Three lower bounds compared for a sum of exponentials

(a) A particle in three dimensions has H = −∇² + V with V = −20e^(−r) + 4e^(−3r) (ħ²/2m = 1). E₀ is its lowest energy. Bound E₀ by a solvable potential, by a factorization and by Temple's inequality.
(b) As in (a), with V = −20e^(−r) + 16e^(−3r).

Bounds are rounded outwards (lower ones down, upper ones up), and energy variances are rounded up. Gaps, percentages and ratios of misses come from the rounded numbers as printed.

(a) The ground state has no node, so work among s states. On u = rψ, with u(0) = 0, H acts as −u″ + Vu. Put z = 1 − e^(−r) ∈ (0, 1), so that z′ = 1 − z and V = −16 + 8z + 12z² − 4z³.

The Hulthén potential V₀ = −3/z has levels eₙ = −(3 + (n + 1)²)²/(2n + 2)² while (n + 1)² < 3, and a continuum from −3. Since
  z(V − V₀ + 15/4) = 3 − 49z/4 + 8z² + 12z³ − 4z⁴ = z(z − 1/2)²(8 − 4z) + 17(z − 57/136)² + 15/1088 ≥ 0
min–max gives E₀ ≥ −4 − 15/4 = −31/4.

For real W(r), integrating ‖u′ + Wu‖² by parts gives H = A†A + U, with A = d/dr + W and U = V + W′ − W² (it is enough to treat u that vanish near r = 0). As A†A ≥ 0, E₀ ≥ inf U, and a number lies under U if the difference can be written with no negative term. With W = a/z + bz + kz², U = −(a² + a)/z² + a/z − 2ab + b − 16 + (−2ak − b + 2k + 8)z + (−b² − 2k + 12)z² − (2bk + 4)z³ − k²z⁴, and inf U is largest near a = −0.905, b = 4.54 and k = −1.29. For W = −9/(10z) + 181z/40 − 13z²/10,
  W′ = 9/(10z²) − 9/(10z) + 181/40 − 57z/8 + 13z²/5 and W² = 81/(100z²) − 1629/200 + 117z/50 + 32761z²/1600 − 2353z³/200 + 169z⁴/100
  U = 9/(100z²) − 9/(10z) − 333/100 − 293z/200 − 9401z²/1600 + 1553z³/200 − 169z⁴/100
  z²(U + 92/15) = 9/100 − 9z/10 + 841z²/300 − 293z³/200 − 9401z⁴/1600 + 1553z⁵/200 − 169z⁶/100 = (z − 1/4)²[z(z − 2/3)²(14/3 − 169z/100) + (1399/300)(z − 11/20)² + 27/2500 + 167z/54000] + 89/76800 + 29z/19200 ≥ 0
so E₀ ≥ −92/15 > −6.134.

Let E₁ be the bottom of the rest of the spectrum in this sector. The Hulthén potential V₀ = −9/z has levels eₙ = −(9 + (n + 1)²)²/(2n + 2)² while (n + 1)² < 9, and a continuum from −9. Since
  z(V − V₀ − 55/8) = 9 − 183z/8 + 8z² + 12z³ − 4z⁴ = (z − 3/4)²[z(6 − 4z) + 7] + (49/4)(z − 9/14)² ≥ 0
min–max gives E₁ ≥ −169/16 + 55/8 = −59/16 > −15/4. If E₁ ≥ ρ, then (H − E₀)(H − ρ) ≥ 0, so a state of mean energy η < ρ and variance σ² gives Temple's bounds η − σ²/(ρ − η) ≤ E₀ ≤ η.

For u = (1 + 2z)φ with φ = z e^(−3r/2), (H + 6)u = (31/4 − 73z/2 + 28z² + 20z³ − 8z⁴)φ. Averaging over the normalized φ², ⟨zⁿ⁺¹⟩/⟨zⁿ⟩ = (n + 3)/(n + 6), so ⟨z⟩ = 1/2, ⟨z²⟩ = 2/7, ⟨z³⟩ = 5/28, ⟨z⁴⟩ = 5/42, ⟨z⁵⟩ = 1/12, ⟨z⁶⟩ = 2/33, ⟨z⁷⟩ = 1/22 and ⟨z⁸⟩ = 5/143. Then
  ‖u‖² = ⟨1 + 4z + 4z²⟩ = 1 + 2 + 8/7 = 29/7
  (u, (H + 6)u) = ⟨31/4 − 21z − 45z² + 76z³ + 32z⁴ − 16z⁵⟩ = 31/4 − 21/2 − 90/7 + 95/7 + 80/21 − 4/3 = 37/84
  ‖(H + 6)u‖² = ⟨961/16 − 2263z/4 + 7065z²/4 − 1734z³ − 800z⁴ + 1704z⁵ − 48z⁶ − 320z⁷ + 64z⁸⟩ = 961/16 − 2263/8 + 7065/14 − 4335/14 − 2000/21 + 142 − 32/11 − 160/11 + 320/143 = 179345/48048
so η = −6 + (37/84)/(29/7) = −2051/348 and σ² = (179345/48048)/(29/7) − (37/348)² < 0.89. Thus E₀ ≥ −2051/348 − 0.89/(−15/4 + 2051/348) > −6.309.

So −6.134 ≤ E₀ ≤ −5.893, a gap of 4.0% of the binding energy. Numerically (uncertified) E₀ ≈ −6.0212. On the same scale the lower bounds −7.750, −6.134 and −6.309 miss it by 29%, 1.9% and 4.8%, and the upper by 2.1%. Here the factorization comes 0.2878/0.1128 ≈ 2.6 times closer than Temple's inequality.

(b) Put z = 1 − e^(−r) ∈ (0, 1), so that z′ = 1 − z and V = −4 − 28z + 48z² − 16z³.

The Hulthén potential V₀ = −11/(4z) has levels eₙ = −(11/4 + (n + 1)²)²/(2n + 2)² while (n + 1)² < 11/4, and a continuum from −11/4. Since
  z(V − V₀ + 8/3) = 11/4 − 4z/3 − 28z² + 48z³ − 16z⁴ = z(z − 1/2)²(32 − 16z) + 8(z − 7/12)² + 1/36 ≥ 0
min–max gives E₀ ≥ −225/64 − 8/3 = −1187/192.

With W = a/z + bz, U = −(a² + a)/z² + a/z − 2ab + b − 4 − (b + 28)z + (48 − b²)z² − 16z³, and inf U is largest near a = −0.970 and b = 3.13. For W = 31z/10 − 24/(25z),
  W′ = 24/(25z²) − 24/(25z) + 31/10 − 31z/10 and W² = 576/(625z²) − 744/125 + 961z²/100
  U = 24/(625z²) − 24/(25z) + 1263/250 − 311z/10 + 3839z²/100 − 16z³
  z²(U + 4737/1000) = 24/625 − 24z/25 + 9789z²/1000 − 311z³/10 + 3839z⁴/100 − 16z⁵ = (z − 3/5)²[(z − 3/40)²(1679/100 − 16z) + 357/32000 + 593z/2000] + (3/5000)(z − 4/5)² ≥ 0
so E₀ ≥ −4737/1000 > −4.74.

The Hulthén potential V₀ = −7/z has levels eₙ = −(7 + (n + 1)²)²/(2n + 2)² while (n + 1)² < 7, and a continuum from −7. Since
  z(V − V₀ − 22/5) = 7 − 42z/5 − 28z² + 48z³ − 16z⁴ = (z − 7/10)²[z(128/5 − 16z) + 217/50] + (567/50)(z − 59/90)² ≥ 0
min–max gives E₁ ≥ −121/16 + 22/5 = −253/80 > −13/4.

For u = (1 + 2z)φ with φ = z e^(−r), (H + 4)u = (−1/z + 16 − 46z − 8z² + 80z³ − 32z⁴)φ. Averaging over the normalized φ², ⟨zⁿ⁺¹⟩/⟨zⁿ⟩ = (n + 3)/(n + 5), so ⟨1/z²⟩ = 6, ⟨1/z⟩ = 2, ⟨z⟩ = 3/5, ⟨z²⟩ = 2/5, ⟨z³⟩ = 2/7, ⟨z⁴⟩ = 3/14, ⟨z⁵⟩ = 1/6, ⟨z⁶⟩ = 2/15, ⟨z⁷⟩ = 6/55 and ⟨z⁸⟩ = 1/11. Then
  ‖u‖² = ⟨1 + 4z + 4z²⟩ = 1 + 12/5 + 8/5 = 5
  (u, (H + 4)u) = ⟨−1/z + 14 − 14z − 100z² + 64z³ + 128z⁴ − 64z⁵⟩ = −2 + 14 − 42/5 − 40 + 128/7 + 192/7 − 32/3 = −142/105
  ‖(H + 4)u‖² = ⟨1/z² − 32/z + 348 − 1456z + 1700z² + 3360z³ − 8320z⁴ + 1664z⁵ + 6912z⁶ − 5120z⁷ + 1024z⁸⟩ = 6 − 64 + 348 − 4368/5 + 680 + 960 − 12480/7 + 832/3 + 4608/5 − 6144/11 + 1024/11 = 1622/231
so η = −4 + (−142/105)/5 = −2242/525 and σ² = (1622/231)/5 − (142/525)² < 1.34. Thus E₀ ≥ −2242/525 − 1.34/(−13/4 + 2242/525) > −5.59.

So −4.74 ≤ E₀ ≤ −4.27, a gap of 12% of the zero-point energy (4.03). Numerically (uncertified) E₀ ≈ −4.577. On the same scale the lower bounds −6.19, −4.74 and −5.59 miss it by 40%, 4.0% and 25%, and the upper by 7.6%. Here the factorization comes 1.013/0.163 ≈ 6.2 times closer than Temple's inequality.